How low can the lattice energy of rigid-ion RbLiO be, over all crystal structures?

Ions are modelled as classical hard spheres with central point charges: Rb⁺ of radius 1.5 Å, Li⁺ of radius 0.75 Å and O²⁻ of radius 1.4 Å. Two ions that don't overlap have the energy Z_i Z_j/r, with r in Å, so the unit is e²/(4πε₀ Å), about 14.4 eV. The radii only define a model, which needn't reproduce a real compound. Bound E₀, the infimum of the Ewald energy per formula unit over all periodic arrangements with the composition RbLiO, at any density and with any cell.

Bounds are rounded outwards (lower ones down, upper ones up), and the separate crystals' energies up. Gaps come from the printed bounds, as does the final percentage saved, which is rounded up.

Onsager spreads each charge over its ion's surface. By Newton's theorem no pair energy changes, and the total with the self-energies Z²/(2R) is a nonnegative field energy. So E₀ ≥ −(1/1.5 + 1/0.75 + 4/1.4)/2 ≈ −(0.6667 + 1.3333 + 2.8571)/2 ≥ −2.429. Shells of like sign may overlap, since that only lowers their repulsion. So the cations' shells can grow by δ if the anions' shrink by δ. The best δ solves 1/(1.5 + δ)² + 1/(0.75 + δ)² = 4/(1.4 − δ)², and δ = 0.02 gives E₀ ≥ −(1/1.52 + 1/0.77 + 4/1.38)/2 ≈ −(0.6579 + 1.2987 + 2.8986)/2 ≥ −2.428.

The contact distances are Rb–Rb 3, Rb–Li 2.25, Rb–O 2.9, Li–Li 1.5, Li–O 2.15, O–O 2.8, and the radius ratios are 1.07 and 0.54. Each structure type (or its antitype) below has its free parameters tuned within a range and is shrunk until ions touch. Only the nearest shells are listed.
type | O around Rb | O around Li | touching, to 0.5% | volume (Å³) | E, at most
PbFCl (c/a = 1.51) | 6 at 2.90, 8 at 4.83 | 4 at 2.15, 8 at 4.41 | Rb–O, Li–O | 43.1 | −2.075
half-Heusler | 4 at 2.90, 12 at 5.55 | 4 at 2.90, 12 at 5.55 | Rb–O | 75.1 | −1.737
The first is P4/nmm (origin choice 1) with a = 3.856 and c/a = 1.505, O at (0, 1/2, 0.164), Li at (0, 0, 0), Rb at (0, 1/2, 0.664). Separate crystals, (1/2) Rb₂O (fluorite type, −1.737 each) + (1/2) Li₂O (fluorite type, −2.343 each), give −2.040.
The PbFCl type lies 0.353 above the better smearing bound. No shells overlap in it, so all of that is field energy.

More generally, replace each pair energy by a smooth h_ij(r) that is no larger beyond contact. If the matrix of Fourier transforms ĥ_ij(k) is positive semidefinite, the sum of h over all pairs and self-pairs is a sum of squares over k, so E₀ ≥ −[h_RbRb(0) + h_LiLi(0) + h_OO(0)]/2. A semidefinite program takes h_ij as a Gaussian-smoothed pair energy plus a polynomial in r² times a Gaussian, and interval arithmetic verifies it. Its dual is the relaxed optimum, a set of neighbour shells (uncertified, and counted only above 0.02 neighbours) that no crystal need have. Gaps are relative to the best lattice energy found.
method | O touching Rb | O touching Li | h_RbRb(0), h_LiLi(0), h_OO(0) | lower bound | gap | seconds (per Gaussian width)
ionic radii | – | – | 0.667, 1.333, 2.857 | −2.429 | 17% | –
shifted radii | – | – | 0.658, 1.299, 2.899 | −2.428 | 17% | –
degree 3 | 4.62 | 8.78 | 0.5947, 1.1535, 2.7397 | −2.244 | 8.1% | 0.7
degree 7 | 3.76 | 7.42 | 0.5807, 1.1192, 2.6825 | −2.192 | 5.6% | 1.3
degree 15 | 3.67 | 7.15 | 0.5792, 1.1217, 2.6695 | −2.186 | 5.3% | 2.1
degree 23 | 3.67 | 7.15 | 0.5792, 1.1217, 2.6693 | −2.186 | 5.3% | 3.7
So −2.186 ≤ E₀ ≤ −2.075.

nearest shells | relaxed optimum | PbFCl type
Rb around Rb | 3.24 at 5.31, 14 at 7.27 | 4 at 3.33, 4 at 3.86
Li around Rb | 4.49 at 2.99, 8.26 at 4.32 | 4 at 2.74, 4 at 4.31
O around Rb | 3.67 at 2.90, 7.05 at 4.92 | 6 at 2.90, 8 at 4.83
Li around Li | 6.69 at 2.05, 14.8 at 3.38 | 4 at 2.73, 4 at 3.86
O around Li | 7.15 at 2.15, 15.1 at 3.97 | 4 at 2.15, 8 at 4.41
O around O | 12.4 at 3.41, 10.5 at 5.30 | 4 at 3.33, 4 at 3.86
Without the hard cores between like charges, the gap grows by less than a hundredth of itself.

So forming RbLiO from the separate crystals above can save at most 7.2% of their lattice energy.